BH₂⁶⁺ as an isosceles triangle with an apex of 150°: a lower bound from the local energy of a combination of Slater functions

An electron moves around these fixed nuclei, with positions (x, y, z) in bohr:
  1: charge 5 at (−0.003, 0, 0)
  2: charge 1 at (0.204, 0.773, 0)
  3: charge 1 at (0.204, −0.773, 0)
E is the ground-state energy. In atomic units, without the constant repulsion between the nuclei, H = −∇²/2 + V, where V is the sum over the nuclei of −(charge)/(distance from the nucleus). Write Δ for ∇².
A variational calculation with many Gaussians gives E ≈ −15.003 (computed). The task is to prove a lower bound without a basis set.

Terms that are alike share a coefficient, and are written as sums:
  Σ is over all the nuclei
  Σ_A is over nucleus 1
  Σ_B is over nuclei 2 and 3
  Σ_K is over the pairs (1, 2) and (1, 3), 0.80 apart
  Σ_L is over the pair (2, 3), 1.5 apart
  Σ_T is over the triple (1, 2, 3)
Inside a sum, a, b and d are the electron's distances from the first, second and third nucleus. So |∇a| = 1 and Δa = 2/a, and c = ∇a·∇b is the cosine of the angle between the directions to the two nuclei. Also r² = x² + y² + z².

For a positive function P, which may have cusps but no kink across a surface, the local energy of φ = P is
  W = Hφ/φ = V − ΔP/(2P).
For any state ψ, integration by parts gives ⟨ψ|H − W|ψ⟩ = ∫|∇ψ − ψ∇φ/φ|²/2 ≥ 0, so E ≥ inf W (Barta's inequality). If P is a linear combination of fixed functions, W ≥ a given bound is one linear constraint on the coefficients for each point, so the best bound comes from linear programs, and needs no integrals. Only a few constraints are active. Adding a multiple of f to P changes W at the rate ((V − W)f − Δf/2)/P. The sum of these rates, weighted by the active constraints' Lagrange multipliers, is the rate at which the best bound starts to change, so it gives the coefficient's sign. The exception is an f that outgrows P far away, as a negative coefficient would then make P negative. Limits are for ε → 0⁺. Where W diverges, the constraint is that its leading coefficient is not negative, and the rates are those of that coefficient. The rates use the printed coefficients. Multipliers and optimized values are only computed. The multipliers add up to 1, apart from those where W diverges, and negligible ones are left out. “Proved” means that P > 0 and W ≥ the bound were verified for all configurations by interval arithmetic on boxes, with 1/r as a coordinate far away, and with each pole bounded through its coefficient. Proved bounds are rounded down, and the gaps and their percentages come from the bounds and E as printed.

Far away, W tends to −k²/2 if P falls off as exp(−kr), so the bound can only approach E if k ≤ √(−2E) ≈ 5.48. Start with equal orbitals on all the nuclei, P = Σ(exp(−5.1a)). At a nucleus, W has a pole with coefficient 5.1/P minus the charge. For one nucleus of each kind:
  nucleus 1: P ≈ 1.034, coefficient −0.068
  nucleus 2: P ≈ 1.017, coefficient 4.015
A negative pole leaves W unbounded below, so this gives no bound.

Each new term comes from a scan of simple ones, with exponents and constants sized from the variational calculation. Every candidate in turn is added, with all the coefficients roughly optimized, and is set aside if that fails or makes them very large. One of the rest is picked by how close its bound comes to the computed E, with a penalty for a long formula. The other candidates shown are sampled afterwards, favouring those that gain, but leaving out any that beat it or nearly tie. Pairs of the candidates shown are tried too, though some may be skipped. A pair is kept only if it looks clearly better than those tried that include the term picked and have no tiny coefficient. The search also tries dropping a term that it added earlier. These tries are reported only when they are adopted.

Round 1. About 80 candidates are tried for a term βf, including these:
  f = Σ_L((a + b) exp(−2.55a − 2.55b)), Δf = Σ_L((2/a − 5.1(a + b)/a + 2/b − 5.1(a + b)/b − 10.2(1 + c) + 13.005(1 + c)(a + b)) exp(−2.55a − 2.55b)). It outgrows P far away, so β ≥ 0.
  f = Σ_K((a² − b²) exp(−15a)), Δf = Σ_K((−90a + 30b²/a + 225a² − 225b² + 60bc) exp(−15a)).
  f = Σ_K(a exp(−5.1b)), Δf = Σ_K((2/a − 10.2a/b + 26.01a − 10.2c) exp(−5.1b)). It outgrows P far away, so β ≥ 0.
  f = Σ_K(b exp(−5.1a)), Δf = Σ_K((2/b − 10.2b/a + 26.01b − 10.2c) exp(−5.1a)). It outgrows P far away, so β ≥ 0.
  f = y² exp(−10√(0.05 + r²)), Δf = (2 + 100r²y²/(0.05 + r²) + 10r²y²/((0.05 + r²)√(0.05 + r²)) − 70y²/√(0.05 + r²)) exp(−10√(0.05 + r²)).
  f = Σ_K(exp(−5.1a − 2.55b)), Δf = Σ_K((−10.2/a − 5.1/b + 6.5025(5 + 4c)) exp(−5.1a − 2.55b)).
  f = Σ_K(exp(−5.1a)/(1 + b)), Δf = Σ_K((−10.2/(a(1 + b)) + 26.01/(1 + b) − 2/(b(1 + b)²) + 10.2c/(1 + b)² + 2/(1 + b)³) exp(−5.1a)).
With all the coefficients optimized again:
  f | best β | bound
  Σ_L((a + b) exp(−2.55a − 2.55b)) | no bound
  Σ_K((a² − b²) exp(−15a)) | −0.0055 | −17.6
  Σ_K(a exp(−5.1b)) | no bound
  Σ_K(b exp(−5.1a)) | 0.45 | −17.6
  y² exp(−10√(0.05 + r²)) | no bound
  Σ_K(exp(−5.1a − 2.55b)) | 2.8 | −17.9
  Σ_K(exp(−5.1a)/(1 + b)) | 2.6 | −16.0
Keep Σ_K(exp(−5.1a)/(1 + b)), so that P = Σ(exp(−5.1a)) + β Σ_K(exp(−5.1a)/(1 + b)).
With β = 3, E ≥ −16.05 is proved, which leaves a gap of 1.0 to the computed E.
At the optimum, the active constraint is:
  (1) (0.6, 0, 0), 0.60 from nucleus 1: multiplier 1

Round 2. About 80 candidates are tried for a term γf, including these:
  f = x exp(−10√(0.05 + r²)), Δf = (100r²x/(0.05 + r²) + 10r²x/((0.05 + r²)√(0.05 + r²)) − 50x/√(0.05 + r²)) exp(−10√(0.05 + r²)).
  f = z² exp(−5.1√(0.05 + r²))/(0.05 + r²), Δf = (2/(0.05 + r²) − 35.7z²/((0.05 + r²)√(0.05 + r²)) − 14z²/(0.05 + r²)² + 26.01r²z²/(0.05 + r²)² + 25.5r²z²/((0.05 + r²)²√(0.05 + r²)) + 8r²z²/(0.05 + r²)³) exp(−5.1√(0.05 + r²)).
  f = Σ_T(exp(−1.7a − 1.7b − 1.7d)).
  f = Σ_L(b exp(−5.1a) + a exp(−5.1b)), Δf = Σ_L((2/b − 10.2b/a + 26.01b − 10.2c) exp(−5.1a) + (2/a − 10.2a/b + 26.01a − 10.2c) exp(−5.1b)). It outgrows P far away, so γ ≥ 0.
  f = Σ_B(exp(−5.1a)), Δf = Σ_B((26.01 − 10.2/a) exp(−5.1a)).
With all the coefficients optimized again:
  f | rate at (1) | best γ | bound
  x exp(−10√(0.05 + r²)) | −0.029 | −2.8 | −15.98
  z² exp(−5.1√(0.05 + r²))/(0.05 + r²) | −0.43 | −0.029 | −16.03
  Σ_T(exp(−1.7a − 1.7b − 1.7d)) | 0.59 | 0.25 | −15.89
  Σ_L(b exp(−5.1a) + a exp(−5.1b)) | −0.61 | no gain (meaning under about 1% of what is left to gain)
  Σ_B(exp(−5.1a)) | −0.18 | −0.91 | −15.61
Keep Σ_B(exp(−5.1a)), so that P = Σ(exp(−5.1a)) + β Σ_K(exp(−5.1a)/(1 + b)) + γ Σ_B(exp(−5.1a)).
With γ = −0.9 and β = 0.5, E ≥ −15.61 is proved, which leaves a gap of 0.61.
At the optimum, the active constraint is:
  (1) (0.46, 0.3, 0), 0.54 from nucleus 2: multiplier 1

Round 3. About 80 candidates are tried for a term δf, including these:
  f = Σ_T((a + b + d) exp(−1.7a − 1.7b − 1.7d)). It outgrows P far away, so δ ≥ 0.
  f = Σ_T(exp(−1.7a − 1.7b − 1.7d)).
  f = Σ_K((a + b) exp(−2.55a − 2.55b)), Δf = Σ_K((2/a − 5.1(a + b)/a + 2/b − 5.1(a + b)/b − 10.2(1 + c) + 13.005(1 + c)(a + b)) exp(−2.55a − 2.55b)). It outgrows P far away, so δ ≥ 0.
  f = Σ_K(ab exp(−5a − 5b)), Δf = Σ_K((2a/b + 2b/a − 10a(2 + c) − 10b(2 + c) + 2c + 50ab(1 + c)) exp(−5a − 5b)).
  f = y² exp(−10√(0.2 + r²)), Δf = (2 + 100r²y²/(0.2 + r²) + 10r²y²/((0.2 + r²)√(0.2 + r²)) − 70y²/√(0.2 + r²)) exp(−10√(0.2 + r²)).
With all the coefficients optimized again:
  f | rate at (1) | best δ | bound
  Σ_T((a + b + d) exp(−1.7a − 1.7b − 1.7d)) | 4.0 | 0.18 | −15.18
  Σ_T(exp(−1.7a − 1.7b − 1.7d)) | 1.8 | 0.41 | −15.14
  Σ_K((a + b) exp(−2.55a − 2.55b)) | 6.2 | 0.11 | −15.19
  Σ_K(ab exp(−5a − 5b)) | 0.11 | 2.7 | −15.24
  y² exp(−10√(0.2 + r²)) | 0.0058 | 9.2 | −15.54
Keep Σ_T(exp(−1.7a − 1.7b − 1.7d)), so that P = Σ(exp(−5.1a)) + β Σ_K(exp(−5.1a)/(1 + b)) + γ Σ_B(exp(−5.1a)) + δ Σ_T(exp(−1.7a − 1.7b − 1.7d)).
With δ = 0.4, γ = −0.985 and β = 0.15, E ≥ −15.145 is proved, which leaves a gap of 0.14.
At the optimum, the active constraints are:
  (1) (−0.14, 0, 0.04), 0.14 from nucleus 1: multiplier 0.66
  (2) (−0.06, 0.49, 0), 0.39 from nucleus 2: multiplier 0.34

Round 4. So far k = 5.1. Try other values in P = Σ(exp(−ka)) + β Σ_K(exp(−ka)/(1 + b)) + γ Σ_B(exp(−ka)) + δ Σ_T(exp(−ka/3 − kb/3 − kd/3)), with k/3 rounded up to two digits, optimizing the coefficients for each:
  k = 3.9: −36.401
  k = 4.3: −26.135
  k = 4.7: set aside (meaning that the optimization failed, or made a coefficient far larger)
  k = 5.1: −15.142
  k = 5.4: −15.449
So k stays at 5.1.

Round 5. About 70 candidates are tried for a term ηf, including these:
  f = Σ_L(b² exp(−5.1a) + a² exp(−5.1b)), Δf = Σ_L((6 − 10.2b²/a + 26.01b² − 20.4bc) exp(−5.1a) + (6 − 10.2a²/b + 26.01a² − 20.4ac) exp(−5.1b)). It outgrows P far away, so η ≥ 0.
  f = Σ_K((b − a) exp(−5.1b)), Δf = Σ_K((−2/a + 2/b − 10.2(b − a)/b + 10.2(c − 1) + 26.01(b − a)) exp(−5.1b)).
  f = Σ_K(ab exp(−5a − 5b)).
  f = Σ_A(a exp(−10a)), Δf = Σ_A((2/a − 40 + 100a) exp(−10a)).
  f = Σ_K(a² exp(−5.1b)), Δf = Σ_K((6 − 10.2a²/b + 26.01a² − 20.4ac) exp(−5.1b)). It outgrows P far away, so η ≥ 0.
  f = y² exp(−5.1√(0.2 + r²))/(0.2 + r²), Δf = (2/(0.2 + r²) − 35.7y²/((0.2 + r²)√(0.2 + r²)) − 14y²/(0.2 + r²)² + 26.01r²y²/(0.2 + r²)² + 25.5r²y²/((0.2 + r²)²√(0.2 + r²)) + 8r²y²/(0.2 + r²)³) exp(−5.1√(0.2 + r²)).
  f = Σ_K((a² − b²) exp(−15a)).
With all the coefficients optimized again:
  f | rates at (1), (2) | weighted sum | best η | bound
  Σ_L(b² exp(−5.1a) + a² exp(−5.1b)) | −1.4, −9.9 | −4.3 | no gain
  Σ_K((b − a) exp(−5.1b)) | −0.54, 9.9 | 3.0 | 0.011 | −15.119
  Σ_K(ab exp(−5a − 5b)) | −0.038, 0.35 | 0.094 | 2.4 | −15.082
  Σ_A(a exp(−10a)) | 1.1, −0.40 | 0.59 | 0.024 | −15.128
  Σ_K(a² exp(−5.1b)) | −0.14, −7.6 | −2.7 | no gain
  y² exp(−5.1√(0.2 + r²))/(0.2 + r²) | −0.71, 3.0 | 0.55 | 0.022 | −15.136
  Σ_K((a² − b²) exp(−15a)) | 6.0, 0.60 | 4.2 | 0.0022 | −15.134
Keep Σ_K(ab exp(−5a − 5b)), so that P = Σ(exp(−5.1a)) + β Σ_K(exp(−5.1a)/(1 + b)) + γ Σ_B(exp(−5.1a)) + δ Σ_T(exp(−1.7a − 1.7b − 1.7d)) + η Σ_K(ab exp(−5a − 5b)).
With η = 2.4, δ = 0.18, γ = −0.986 and β = 0.17, E ≥ −15.085 is proved, which leaves a gap of 0.082.

In all, P = Σ(exp(−5.1a)) + 0.17 Σ_K(exp(−5.1a)/(1 + b)) − 0.986 Σ_B(exp(−5.1a)) + 0.18 Σ_T(exp(−1.7a − 1.7b − 1.7d)) + 2.4 Σ_K(ab exp(−5a − 5b))
gives E ≥ −15.085. The gap is 0.55% of the binding energy, −E.